A one-dimensional cluster A₃B₂ with contact forces

The real line holds three bosons A of mass 1 and two bosons B of mass 2. H = Σpᵢ²/2mᵢ + Σgᵢⱼδ(xᵢ − xⱼ) over ten pairs (ħ = 1), where g(AA) = −1, g(AB) = −1 and g(BB) = −4. Is A₃B₂ stable, and where is the bottom E of its spectrum?

Decimal bounds, including those on the margin of stability, are rounded outwards (lower ones down, upper ones up). Percentages come from the printed bounds.

A pair of reduced mass μ has the cusp exp(−κ|x|), with κ = −μg: κ(AA) = 1 × 1/2 = 1/2, κ(AB) = 1 × 2/3 = 2/3 and κ(BB) = 4 × 1 = 4. So A₂ is bound at −½ × 1/2 × 1 = −1/4, AB is bound at −½ × 2/3 × 1 = −1/3 and B₂ is bound at −½ × 4 × 4 = −8.

Hall–Post: the internal kinetic energy is the sum of the pairs' relative ones with weights (mᵢ + mⱼ)/7, and each weight divides that pair's energy. That gives E ≥ −3 × (1/4)/(2/7) − 6 × (1/3)/(3/7) − 8/(4/7) = −511/24 ≥ −21.2917.

Barta: E is at least the least Hψ/ψ of any positive ψ. The product ψ of the ten cusps cancels every δ, and decays in each gap at the rate a = Σκ of the pairs spanning it. With vᵢ = −∂ᵢ ln ψ/mᵢ, the six orderings up to reflection have
ordering | a | v | Hψ/ψ = −Σ½mv² | probability, rounded to sum to 1
AAABB | 7/3, 11/3, 4, 6 | −7/3, −4/3, −1/3, −1, 3 | −49/18 − 8/9 − 1/18 − 1 − 9 = −41/3 | 0.2643
AABAB | 7/3, 11/3, 7, 6 | −7/3, −4/3, −5/3, 1, 3 | −49/18 − 8/9 − 25/9 − 1/2 − 9 = −143/9 | 0.1511
AABBA | 7/3, 11/3, 7, 7/3 | −7/3, −4/3, −5/3, 7/3, 7/3 | −49/18 − 8/9 − 25/9 − 49/9 − 49/18 = −131/9 | 0.3884
ABAAB | 7/3, 7, 7, 6 | −7/3, −7/3, 0, 1, 3 | −49/18 − 49/9 − 1/2 − 9 = −53/3 | 0.0791
ABABA | 7/3, 7, 7, 7/3 | −7/3, −7/3, 0, 7/3, 7/3 | −49/18 − 49/9 − 49/9 − 49/18 = −49/3 | 0.1017
BAAAB | 6, 7, 7, 6 | −3, −1, 0, 1, 3 | −9 − 1/2 − 1/2 − 9 = −19 | 0.0154
The least value, in BAAAB, proves E ≥ −19. The probabilities go as 1/Πa, halved for ABABA and BAAAB with no separate mirror image, and averaging with their unrounded values gives E ≤ −6923/461 ≤ −15.0173.

The v need not be a gradient. Squaring ∂ᵢ + mᵢvᵢ proves E ≥ −max Σ½mv² whenever the separation speeds of two neighbours, before and after their exchange, add up to at least −2g: 2 for AA, 2 for AB and 8 for BB. The optimum rounds to this, with v reversed and negated in mirror images.
ordering | v | Σ½mv²
AAABB | −2.52, −1.52, −0.52, −0.86, 3.14 | 15.0648
AABAB | −2.46, −1.46, −1.43, 0.91, 2.93 | 15.13545
AABBA | −2.44, −1.44, −1.62, 2.38, 2.36 | 15.0872
ABAAB | −2.38, −2.03, −0.06, 0.94, 2.77 | 15.0696
ABABA | −2.35, −2.18, 0, 2.18, 2.35 | 15.0273
BAAAB | −2.65, −1, 0, 1, 2.65 | 15.045
In AABBA, for instance, AA has 2 × 1 = 2, AB has −0.18 + 2.18 = 2 with ABABA, BB has 2 × 4 = 8 and BA has −0.02 + 2.02 = 2 with AABAB. Hence E ≥ −15.13545.

For an upper bound, let the rate in a gap depend freely on the two groups that it separates: a = 2.4 for A–A₂B₂, 6 for B–A₃B, 3.9 for A₂–AB₂, 7 for AB–A₂B and 4.4 for B₂–A₃.
ordering | probability | v | Σ½mv² | contacts Σga
AAABB | 0.2464 | −2.4, −1.5, −0.5, −0.8, 3 | 13.77 | −2.4 − 3.9 − 4.4 − 24 = −34.7
AABAB | 0.1549 | −2.4, −1.5, −1.55, 1, 3 | 15.91 | −2.4 − 3.9 − 7 − 6 = −19.3
AABBA | 0.3872 | −2.4, −1.5, −1.55, 2.3, 2.4 | 14.58 | −2.4 − 3.9 − 28 − 2.4 = −36.7
ABAAB | 0.0863 | −2.4, −2.3, 0, 1, 3 | 17.67 | −2.4 − 7 − 7 − 6 = −22.4
ABABA | 0.1079 | −2.4, −2.3, 0, 2.3, 2.4 | 16.34 | −2.4 − 7 − 7 − 2.4 = −18.8
BAAAB | 0.0173 | −3, −1, 0, 1, 3 | 19.00 | −6 − 7 − 7 − 6 = −26
The unrounded entries give E ≤ −15.0443, and sums of 3, 8 and 24 such functions, with identical particles told apart and then symmetrized, give −15.0527, −15.0605 and −15.0620 (2.4 s).

Against E ≤ −15.0620, relative gaps are 41% for Hall–Post, 26% for Barta and 0.12% for the unrounded v, whose bound is −15.0803 (10 ms). Uncertified, the optimum's multipliers (and the trial state) give probability 0.386 (0.389) to AABBA, 0.231 (0.239) to AAABB and 0.156 (0.154) to AABAB, the trial state's three likeliest orderings, while ⟨δ⟩ is 1.24 (1.23) for AA, 1.61 (1.61) for AB and 4.20 (4.20) for BB.

The same bound on the fragments gives thresholds of at least −11.6325 for A + A₂B₂, at least −9.6009 for A₂ + AB₂, −9 for B₂ + A₃, at least −2.9163 for B + A₃B and at least −1.5557 for AB + A₂B. So A₃B₂ is stable, by at least 3.4295, or about 23% of |E|.